LiB⁷⁺ at a bond length of 0.4: a lower bound from the local energy, built term by term

An electron moves around two fixed nuclei on the z axis: A, of charge 5, at z = −0.2, and B, of charge 3, at z = 0.2. The boron nucleus is A, not B. The electron's distances are a from A and b from B. E is the ground-state energy. In atomic units, without the constant Coulomb energy between A and B,
  H = −∇²/2 + V, with V = −5/a − 3/b.
A large variational calculation gives E ≈ −20.4350 (computed), and the continuum starts at 0. The task is to prove a lower bound without a basis set.

The configurations are |a − b| ≤ 0.4 ≤ a + b. Let c = (a² + b² − 0.16)/(2ab), the cosine of the angle between the directions to A and B. The lowest state is unique and has no nodes, so it is a function of a and b. With Δ = ∇²,
  |∇a|² = 1, |∇b|² = 1, ∇a·∇b = c, Δa = 2/a, Δb = 2/b.

The local energy of φ = exp(−S) is
  W = Hφ/φ = V + ΔS/2 − |∇S|²/2.
For any state ψ of this form, integration by parts gives ⟨ψ|H − W|ψ⟩ = ∫|∇ψ − ψ∇φ/φ|²/2 ≥ 0, so E ≥ inf W (Barta's inequality). Here S must be finite inside the region. It may have cusps, but no kink across a surface, which would add a delta function to W. W is concave in the coefficients of S, so optimizing them is a convex problem with one constraint for each configuration, and only a few constraints are active. Adding a multiple of f to S changes W at the rate Δf/2 − ∇S·∇f. It can raise the best bound by at most its coefficient times the sum of these rates, weighted by the active constraints' Lagrange multipliers. Limits are for ε → 0⁺. Where W diverges, the constraint is that its leading coefficient is not negative, and the rates are those of that coefficient. The rates use the printed coefficients. Multipliers and optimized values are only computed. The multipliers add up to 1, apart from those where W diverges, and negligible ones are left out. “Proved” means that W ≥ the bound, with its denominators cleared, was verified rigorously for all configurations by Bernstein subdivision. Proved bounds are rounded down, and the gaps and their percentages come from the bounds and E as printed.

Start with S = αa + βb, for which
  W = (α − 5)/a + (β − 3)/b − α²/2 − β²/2 − αβc.
With β = 3 and α = 5, E ≥ −32 is proved, which leaves a gap of 12 to the computed E.
At the optimum, the active constraints are:
  (1) a = 0.2, b = 0.6 (on the axis, on the side of A): W = −α²/2 − αβ − β²/2 + 5α + 5β/3 − 30, multiplier 1
  (2) a = 0.4 + ε, b = ε (at B): εW → β − 3, multiplier 6.3
  (3) a = ε, b = 0.4 + ε (at A): εW → α − 5, multiplier 3
Constraint (1) lies on a = b − 0.4, where
  W = (β − 3)/b − (α + β)²/2 + 5(α − 5)/(5b − 2).

Each new term comes from a scan of simple ones, with constants sized from the variational wave function. Every candidate in turn is added, with all the coefficients roughly optimized, and one is picked by how much of the gap it closes, with a penalty for a long Δf. The other candidates shown are sampled afterwards, favouring those that gain, but leaving out any that beat it or nearly tie. Pairs of the candidates shown are tried too, though some may be skipped. A pair is kept only if it looks clearly better than those tried that include the term picked and have no tiny coefficient. The search also tries dropping a term that it added earlier, or changing any constant in it. These tries are reported only when they are adopted.

Round 1. About 60 candidates are tried for a term γf, including these:
  f = ln(1.4 + a − b), Δf = 2/(a(1.4 + a − b)) − 2/(b(1.4 + a − b)) + 2(c − 1)/(1.4 + a − b)².
  f = ln(0.7 + a − b), Δf = 2/(a(0.7 + a − b)) − 2/(b(0.7 + a − b)) + 2(c − 1)/(0.7 + a − b)².
  f = ln(0.2 + (a − b)²), Δf = 4(a − b)/(a(0.2 + (a − b)²)) − 4(a − b)/(b(0.2 + (a − b)²)) + 4(1 − c)/(0.2 + (a − b)²) + 8(a − b)²(c − 1)/(0.2 + (a − b)²)².
  f = ln(2.4 − a + b), Δf = −2/(a(2.4 − a + b)) + 2/(b(2.4 − a + b)) + 2(c − 1)/(2.4 − a + b)².
With all the coefficients optimized again:
  f | rates at (1), (2), (3) | weighted sum | best γ | bound
  ln(1.4 + a − b) | 3.3, −0.56, 1 | 2.8 | 5.5 | −22.4
  ln(0.7 + a − b) | 11, −0.91, 3.3 | 15 | 1.1 | −23.7
  ln(0.2 + (a − b)²) | −7.4, −2.2, −2.2 | −28 | −0.46 | −21.9
  ln(2.4 − a + b) | −1.2, 0.5, −0.36 | 0.87 | 17 | −21.1
Keep ln(2.4 − a + b), so that S = αa + βb + γ ln(2.4 − a + b).
With γ = 16.6, β = −5.2 and α = 11.14, E ≥ −21.06 is proved, which leaves a gap of 0.63.
At the optimum, the active constraints are:
  (1) a = 0.176, b = 0.427 (on the side of A): multiplier 0.88
  (2) a = 0.48, b = 0.12 (on the side of B): multiplier 0.12

Round 2. About 55 candidates are tried for a term δf, including these:
  f = ln(1 + a² + b²), Δf = 4(79 + 25a² + 25b²)/(25(1 + a² + b²)²).
  f = b²/(1 + b), Δf = 6/(1 + b) − 6b/(1 + b)² + 2b²/(1 + b)³.
  f = a²/(0.3 + a), Δf = 6/(0.3 + a) − 6a/(0.3 + a)² + 2a²/(0.3 + a)³.
  f = (a − b)⁶, Δf = 12(a − b)⁵/a − 12(a − b)⁵/b + 60(1 − c)(a − b)⁴.
  f = ln(0.05 + (a − b)²), Δf = 4(a − b)/(a(0.05 + (a − b)²)) − 4(a − b)/(b(0.05 + (a − b)²)) + 4(1 − c)/(0.05 + (a − b)²) + 8(a − b)²(c − 1)/(0.05 + (a − b)²)².
  f = ln(0.6 − a + b), Δf = −2/(a(0.6 − a + b)) + 2/(b(0.6 − a + b)) + 2(c − 1)/(0.6 − a + b)².
With all the coefficients optimized again:
  f | rates at (1), (2) | weighted sum | best δ | bound
  ln(1 + a² + b²) | 1.1, −0.58 | 0.90 | 0.42 | −20.70
  b²/(1 + b) | 0.12, 1.4 | 0.27 | 0.38 | −20.99
  a²/(0.3 + a) | 1.1, −2.4 | 0.68 | 0.34 | −20.87
  (a − b)⁶ | 0.072, −0.094 | 0.052 | 1.4 | −21.02
  ln(0.05 + (a − b)²) | −5.2, −26 | −7.7 | −0.015 | −20.95
  ln(0.6 − a + b) | −1.9, 22 | 0.97 | 0.14 | −21.01
Keep ln(1 + a² + b²), so that S = αa + βb + γ ln(2.4 − a + b) + δ ln(1 + a² + b²).
With δ = 0.43, γ = 18.4, β = −6.17 and α = 11.666, E ≥ −20.7 is proved, which leaves a gap of 0.27.
At the optimum, the active constraints are:
  (1) a = 0.127, b = 0.388 (on the side of A): multiplier 0.5
  (2) a = 0.39, b = 0.6 (on the side of A): multiplier 0.44
  (3) a = 0.4, b = 0.06 (on the side of B): multiplier 0.06

Round 3. Try other constants in the term ln(2.4 − a + b), written as ln(0.4 + k − a + b):
  k = 0.3: −21.725
  k = 1: −20.626
Keep k = 1, so that S = αa + βb + γ ln(1.4 − a + b) + δ ln(1 + a² + b²).
With δ = 0.42, γ = 6.6, β = −3.2 and α = 8.692, E ≥ −20.631 is proved, which leaves a gap of 0.20.
At the optimum, the active constraints are:
  (1) a = 0.57, b = 0.4 (on the side of B): multiplier 0.42
  (2) a = 0.106, b = 0.402 (on the side of A): multiplier 0.38
  (3) a = 0.37, b = 0.16 (on the side of B): multiplier 0.2

Round 4. About 55 candidates are tried for a term ηf, including these:
  f = ln(0.2 + (a − b)²).
  f = ln(0.3 + ab), Δf = 2a/(b(0.3 + ab)) + 2b/(a(0.3 + ab)) + 2c/(0.3 + ab) − a²/(0.3 + ab)² − b²/(0.3 + ab)² − 2abc/(0.3 + ab)².
  f = ln(0.6 − a + b).
  f = (a − b)⁶.
With all the coefficients optimized again:
  f | rates at (1), (2), (3) | weighted sum | best η | bound
  ln(0.2 + (a − b)²) | 0.23, −5.2, −2.6 | −2.4 | −0.050 | −20.539
  ln(0.3 + ab) | −5.52, 5.06, 2.91 | 0.19 | 0.075 | −20.618
  ln(0.6 − a + b) | 1.0, −5.1, 5.0 | −0.52 | −0.15 | −20.574
  (a − b)⁶ | 0.0063, 0.15, 0.046 | 0.069 | 0.46 | −20.598
Keep ln(0.2 + (a − b)²), so that S = αa + βb + γ ln(1.4 − a + b) + δ ln(1 + a² + b²) + η ln(0.2 + (a − b)²).
With η = −0.05, δ = 0.42, γ = 5.76, β = −2.635 and α = 8.094, E ≥ −20.543 is proved, which leaves a gap of 0.11.
At the optimum, the active constraints are:
  (1) a = 0.4, b = 0.46 (on the side of A): multiplier 0.49
  (2) a = 0.257, b = 0.337 (on the side of A): multiplier 0.22
  (3) a = 0.368, b = 0.134 (on the side of B): multiplier 0.15
  (4) a = 0.058, b = 0.416 (on the side of A): multiplier 0.14

Round 5. About 55 candidates are tried for a term ζf, including these:
  f = a²/(0.3 + a²), Δf = 6/(0.3 + a²) − 14a²/(0.3 + a²)² + 8a⁴/(0.3 + a²)³.
  f = ln(0.3 + a), Δf = 2/(a(0.3 + a)) − 1/(0.3 + a)².
  f = ln(0.3 + ab).
  f = ab/(1 + a + b), Δf = 2a/(b(1 + a + b)) + 2b/(a(1 + a + b)) + 2c/(1 + a + b) − 2a(2 + c)/(1 + a + b)² − 2b(2 + c)/(1 + a + b)² + 4ab(1 + c)/(1 + a + b)³.
  f = ln(0.1 + ab), Δf = 2a/(b(0.1 + ab)) + 2b/(a(0.1 + ab)) + 2c/(0.1 + ab) − a²/(0.1 + ab)² − b²/(0.1 + ab)² − 2abc/(0.1 + ab)².
With all the coefficients optimized again:
  f | rates at (1), (2), (3), (4) | weighted sum | best ζ | bound
  a²/(0.3 + a²) | −3.8, −0.18, −0.90, 7.6 | −0.97 | −0.021 | −20.528
  ln(0.3 + a) | −5.1, −2.9, −1.8, 30 | 0.79 | 0.022 | −20.532
  ln(0.3 + ab) | −4.34, −0.312, 4.51, 15.5 | 0.65 | 0.12 | −20.496
  ab/(1 + a + b) | −0.85, −0.14, 0.90, 3.2 | 0.14 | 0.77 | −20.492
  ln(0.1 + ab) | −8.9, −2.1, 8.7, 37 | 1.7 | 0.034 | −20.508
Keep ab/(1 + a + b), so that S = αa + βb + γ ln(1.4 − a + b) + δ ln(1 + a² + b²) + η ln(0.2 + (a − b)²) + ζab/(1 + a + b).
With ζ = 0.8, η = −0.06, δ = 0.29, γ = 4.65, β = −1.903 and α = 7.245, E ≥ −20.496 is proved, which leaves a gap of 0.061.

So far, S = 7.245a − 1.903b + 4.65 ln(1.4 − a + b) + 0.29 ln(1 + a² + b²) − 0.06 ln(0.2 + (a − b)²) + 0.8ab/(1 + a + b)
gives E ≥ −20.496. The gap is 0.53% of the first one, and 0.30% of the binding energy. Optimized, all the terms give −20.492, and leaving out one that was added earlier would give:
  without ln(1.4 − a + b): −21.47
  without ln(1 + a² + b²): −20.66
  without ln(0.2 + (a − b)²): −20.605

The search went further. Those steps are left out, as each gained little or was not proved, but they did lead to a better bound. The best one proved is E ≥ −20.488, which leaves a gap of 0.053, and comes from
  S = 7.316a − 1.975b + 4.76 ln(1.4 − a + b) + 0.31 ln(1 + a² + b²) − 0.06 ln(0.2 + (a − b)²) + 0.7ab/(1 + a + b) + 0.002 ln(0.03 + a²).